The three lowest ³D levels of O⁶⁺, with all forces screened at κ = 0.1

Two electrons move in continuous space around a fixed nucleus of charge 8. In atomic units,
H = p₁²/2 + p₂²/2 − 8exp(−0.1r₁)/r₁ − 8exp(−0.1r₂)/r₂ + exp(−0.1r₁₂)/r₁₂.
The ³D sector has L = 2, even parity and antisymmetry in the positions of 1 and 2. Its continuum starts at E∞, the screened 1s energy of O⁷⁺. Enclose its lowest levels E₁ ≤ E₂ ≤ E₃, relative to the binding energies Bₖ = E∞ − Eₖ, taking the bound on E₄ from a homotopy.

Bounds and the final ranges are rounded outwards (lower ends down, upper ends up), but Ritz values along the path to the nearest. Gaps, shortfalls and margins come from the printed numbers, unless stated otherwise.

The start. Dropping exp(−0.1r₁₂)/r₁₂ leaves H(0), two electrons in −8exp(−0.1r)/r. Counting nodes in interval arithmetic gives −31.207438550 ≤ E∞ ≤ −31.207438549. Every other orbital lies above −7.3, and twice that exceeds E∞, so below E∞ one electron stays in 1s. Screening raises a level by between 0 and 0.8:
orbital | Coulomb | screened ≥ | Coulomb + 0.8
3d | −3.55556 | −2.80575 | −2.75556
4d | −2.00000 | −1.29630 | −1.20000
5d | −1.28000 | −0.63084 | −0.48000
6d | −0.88889 | −0.30048 | −0.08889
7d | −0.65306 | −0.12958 | 0.14694
8d | −0.50000 | −0.04383 | 0.30000
Adding E∞, the lowest ³D levels of H(0) are at least −34.0132 (1s3d), −32.5038 (1s4d), −31.8383 (1s5d), −31.5080 (1s6d), −31.3371 (1s7d) and −31.2513 (1s8d).

The homotopy. H(t) = H(0) + t exp(−0.1r₁₂)/r₁₂ increases with t, so a lower bound on a level holds for all later t. Each step picks a t at which level j is still under the known bound ρ on level j + 1, and bounds level j by Temple's inequality, Eⱼ ≥ ⟨H⟩ − σ²/(ρ − ⟨H⟩), for a function of 138 terms with variance σ². It starts from H(0)'s level 6, and rounds each bound down:
t | known | ⟨H(t)⟩ | σ² | new
1 | E₆ ≥ −31.2513 | −31.276896 | 5.14e-6 | E₅ ≥ −31.2771
1 | E₅ ≥ −31.2771 | −31.38825 | 8.04e-4 | E₄ ≥ −31.3955
So the index falls from 6 to 4, and that level's Ritz value at t = 1 is −31.3954.

The lowest Ritz values along the path, in the homotopy's space of 138 terms:
t | E₁ | E₂ | E₃ | E₄ | E₅
0 | −34.0132 | −32.5037 | −31.8383 | −31.5079 | −31.3370
0.25 | −33.8199 | −32.4057 | −31.7841 | −31.4773 | −31.3202
0.5 | −33.6335 | −32.3116 | −31.7324 | −31.4483 | −31.3046
0.75 | −33.4540 | −32.2213 | −31.6832 | −31.4210 | −31.2902
1 | −33.2813 | −32.1348 | −31.6363 | −31.3954 | −31.2769

Temple and Lehmann. Take the bound on E₄ as ρ = −31.3955. No level lies between E₃ and ρ, so (H − E₃)(H + 31.3955) ≥ 0. Any ψ with ⟨H⟩ < −31.3955 and variance σ² then gives E₃ ≥ ⟨H⟩ − σ²/(−31.3955 − ⟨H⟩). Temple's bound uses the third Rayleigh–Ritz function, and Lehmann's the function that maximizes the right-hand side, among
ψ = [w₂²P(Ω) + w₁w₂P(Ω − 2) + w₁²P(Ω − 4)] exp(−8r₁ − 1.1r₂) + [w₂²P(Ω − 2) + w₁w₂P(Ω − 3)] exp(−8r₁ − 8r₂) − (1 ↔ 2),
where wⱼ = xⱼ + iyⱼ, and each P(n) is any polynomial of degree n in r₁, r₂, r₁₂ (absent for n < 0). The table gives the Ritz upper bound, that function's variance, the two lower bounds, and the gap from Lehmann to Ritz.
Ω | terms | Ritz | σ² | Temple | Lehmann | gap/B₃ | seconds
1 | 4 | −0.32 | 345 | – | – | – | 0.03
2 | 12 | −31.590 | 0.0430 | −31.82 | −31.667 | 0.18 | 0.1
3 | 28 | −31.625 | 0.0539 | −31.86 | −31.660 | 0.082 | 0.2
4 | 57 | −31.6350 | 0.0154 | −31.700 | −31.6376 | 0.0061 | 0.5
5 | 103 | −31.63624 | 0.00180 | −31.6438 | −31.63707 | 0.0019 | 1
6 | 171 | −31.636332 | 1.43e-4 | −31.63693 | −31.636387 | 1.3e-4 | 4
Up to Ω = 1 the Ritz value exceeds −31.3955, so no lower bound is given. Interval arithmetic certifies −31.636387 ≤ E₃ ≤ −31.636332, and the upper bound gives the scale B₃ ≈ 0.4289.

A certificate of 10 terms:
ψ = (1 − 2.9r₂ − 0.013r₁₂ + 1.7r₂² + 0.014r₁² + 0.0083r₂r₁₂ − 0.25r₂³ − 0.0047r₁²r₂ − 0.0012r₂²r₁₂) w₂² exp(−8r₁ − 1.1r₂) + (−15r₂) w₂² exp(−8r₁ − 8r₂) − (1 ↔ 2)
has ⟨H⟩ ≈ −31.5182 and σ² ≈ 0.0177. Subtracting 0.0177/0.1227 gives E₃ ≥ −31.663, which is 0.062 B₃ short of the upper bound. Refitting without each term in turn, with unrounded coefficients, multiplies the shortfall by 1.0, 1.0, 1.0, 1.1, 1.0, 1.0, 1.2, 1.0, 1.0, 1.1.

What mattered for E₃. With the space at Ω = 5 restricted in one way at a time, the unrounded bounds lie this far from the unrounded Ritz value at Ω = 6, in units of B₃:
restriction | terms | Ritz above | Lehmann below
full space | 103 | 2.0e-4 | 0.0017
without exp(−8r₁ − 8r₂) | 80 | 8.0e-4 | 0.0037
no r₁₂ in P | 46 | 3.1e-4 | 0.0023
even powers of r₁₂ in P | 65 | 2.2e-4 | 0.0022
P linear in r₁₂ | 75 | 2.0e-4 | 0.0019
P quadratic in r₁₂ | 91 | 2.0e-4 | 0.0017
only the factor w₂² | 76 | 2.0e-4 | 0.0018

Level 2. The lower bound on E₃, rounded down, now serves as ρ = −31.637, with
ψ = [w₂²P(Ω) + w₁w₂P(Ω − 2) + w₁²P(Ω − 4)] exp(−8r₁ − 2.3r₂) + [w₂²P(Ω − 2) + w₁w₂P(Ω − 3)] exp(−8r₁ − 8r₂) − (1 ↔ 2).
Ω | terms | Ritz | σ² | Temple | Lehmann | gap/B₂ | seconds
1 | 4 | −31.785 | 0.859 | −37.6 | −33.3 | 1.6 | 0.04
2 | 12 | −32.094 | 0.210 | −32.56 | −32.21 | 0.13 | 0.1
3 | 28 | −32.1307 | 0.0408 | −32.214 | −32.1390 | 0.0089 | 0.4
4 | 57 | −32.13448 | 0.00459 | −32.1438 | −32.13510 | 6.7e-4 | 0.6
5 | 103 | −32.134773 | 3.81e-4 | −32.13554 | −32.134816 | 4.6e-5 | 1
6 | 171 | −32.1347902 | 2.34e-5 | −32.134838 | −32.1347931 | 3.1e-6 | 4
At Ω = 2, by the unrounded values, Lehmann gives up about 0.017 in ⟨H⟩ to cut σ² from 0.210 to 0.0553. So −32.1347931 ≤ E₂ ≤ −32.1347902, and the upper bound gives the scale B₂ ≈ 0.9274.

A certificate of 9 terms:
ψ = (1 − 0.14r₂ − 0.14r₁r₂ + 0.14r₁r₁₂ − 0.15r₂³ + 0.037r₁r₂² − 0.037r₁r₁₂²) w₂² exp(−8r₁ − 2.3r₂) + (−0.42r₂ + 0.51r₁₂) w₂² exp(−8r₁ − 8r₂) − (1 ↔ 2)
has ⟨H⟩ ≈ −32.1192 and σ² ≈ 0.0125. Subtracting 0.0125/0.4822 gives E₂ ≥ −32.146, which is 0.012 B₂ short of the upper bound. Refitted without each term in turn, the shortfall grows by factors of 22, 1.5, 1.7, 1.7, 130, 1.5, 1.5, 1.1, 1.6.

Uncertified moments of three trial functions for E₂, where a cusp is the mean logarithmic slope of ψ at contact:
function | Ritz, Ω = 2 | Lehmann, Ω = 2 | Ritz, Ω = 6
⟨r₁⟩ = ⟨r₂⟩ | 1.430 | 1.355 | 1.637
⟨r₁₂⟩ | 2.681 | 2.532 | 3.094
⟨1/r₁₂⟩ | 0.4859 | 0.5353 | 0.4244
cusp in r₁ (Kato's value: −8) | −8.000 | −8.000 | −8.000

Level 1. The lower bound on E₂, rounded down, now serves as ρ = −32.14, with
ψ = [w₂²P(Ω) + w₁w₂P(Ω − 2) + w₁²P(Ω − 4)] exp(−8r₁ − 3r₂) + [w₂²P(Ω − 2) + w₁w₂P(Ω − 3)] exp(−8r₁ − 8r₂) − (1 ↔ 2).
Ω | terms | Ritz | σ² | Temple | Lehmann | gap/B₁ | seconds
0 | 1 | −33.05 | 0.828 | −33.96 | −33.96 | 0.44 | 0.02
1 | 4 | −33.261 | 0.113 | −33.37 | −33.309 | 0.023 | 0.03
2 | 12 | −33.2802 | 0.0144 | −33.293 | −33.2836 | 0.0016 | 0.1
3 | 28 | −33.28122 | 9.76e-4 | −33.28208 | −33.28159 | 1.8e-4 | 0.3
4 | 57 | −33.281255 | 8.22e-5 | −33.281328 | −33.281302 | 2.3e-5 | 0.6
5 | 103 | −33.28125676 | 9.23e-6 | −33.2812649 | −33.2812626 | 2.8e-6 | 2
So −33.2812626 ≤ E₁ ≤ −33.28125676, and the upper bound gives the scale B₁ ≈ 2.074.

A certificate of 8 terms:
ψ = (1 + 0.87r₂ + 0.097r₁₂ − 0.13r₁r₂ + 0.13r₁r₁₂ − 0.027r₁₂² + 0.17r₂³) w₂² exp(−8r₁ − 3r₂) + (0.14) w₂² exp(−8r₁ − 8r₂) − (1 ↔ 2)
has ⟨H⟩ ≈ −33.28115 and σ² ≈ 0.00229. Subtracting 0.00229/1.14115 gives E₁ ≥ −33.2832, which is 9.4e-4 B₁ short of the upper bound. Refitted without each term in turn, the shortfall grows by factors of 72, 23, 3.2, 2.3, 2.3, 2.1, 7.7, 1.4.

Where the slack in E₁ is. By quadrature, each range of the larger distance holds these shares of the Ritz function's probability and variance:
max(r₁, r₂) | probability at Ω = 4 | σ² at Ω = 2 | σ² at Ω = 4
below 0.06 | < 0.1% | 0.1% | 0.2%
0.06 to 0.3 | < 0.1% | 43.3% | 24.8%
0.3 to 2 | 81.4% | 47.2% | 65.8%
2 to 4 | 18.5% | 8.8% | 7.7%
above 4 | 0.1% | 0.6% | 1.5%

What the starting level buys:
start at t = 0 | steps in t | E₄ ≥ | margin over E₃'s upper bound, in B₃
E₄ ≥ −31.508 | none | −31.508 | 0.30
E₅ ≥ −31.3371 | 1 | −31.3956 | 0.56
E₆ ≥ −31.2513 | 1, 1 | −31.3955 | 0.56

What follows. One unit of energy is about 27.211 eV, and the approximate values come from the lower ends. The last 2 columns show how far each lower bound falls short of the best upper one, divided by that level's scale.
k | Bₖ | ≈ Bₖ in eV | H(0) | Lehmann
1 | 2.07381821 to 2.07382406 | 56.4 | 0.35 | 2.8e-6
2 | 0.9273516 to 0.9273546 | 25.2 | 0.40 | 3.1e-6
3 | 0.428893 to 0.428949 | 11.7 | 0.47 | 1.3e-4
The fourth ³D level is bound by at most 0.19.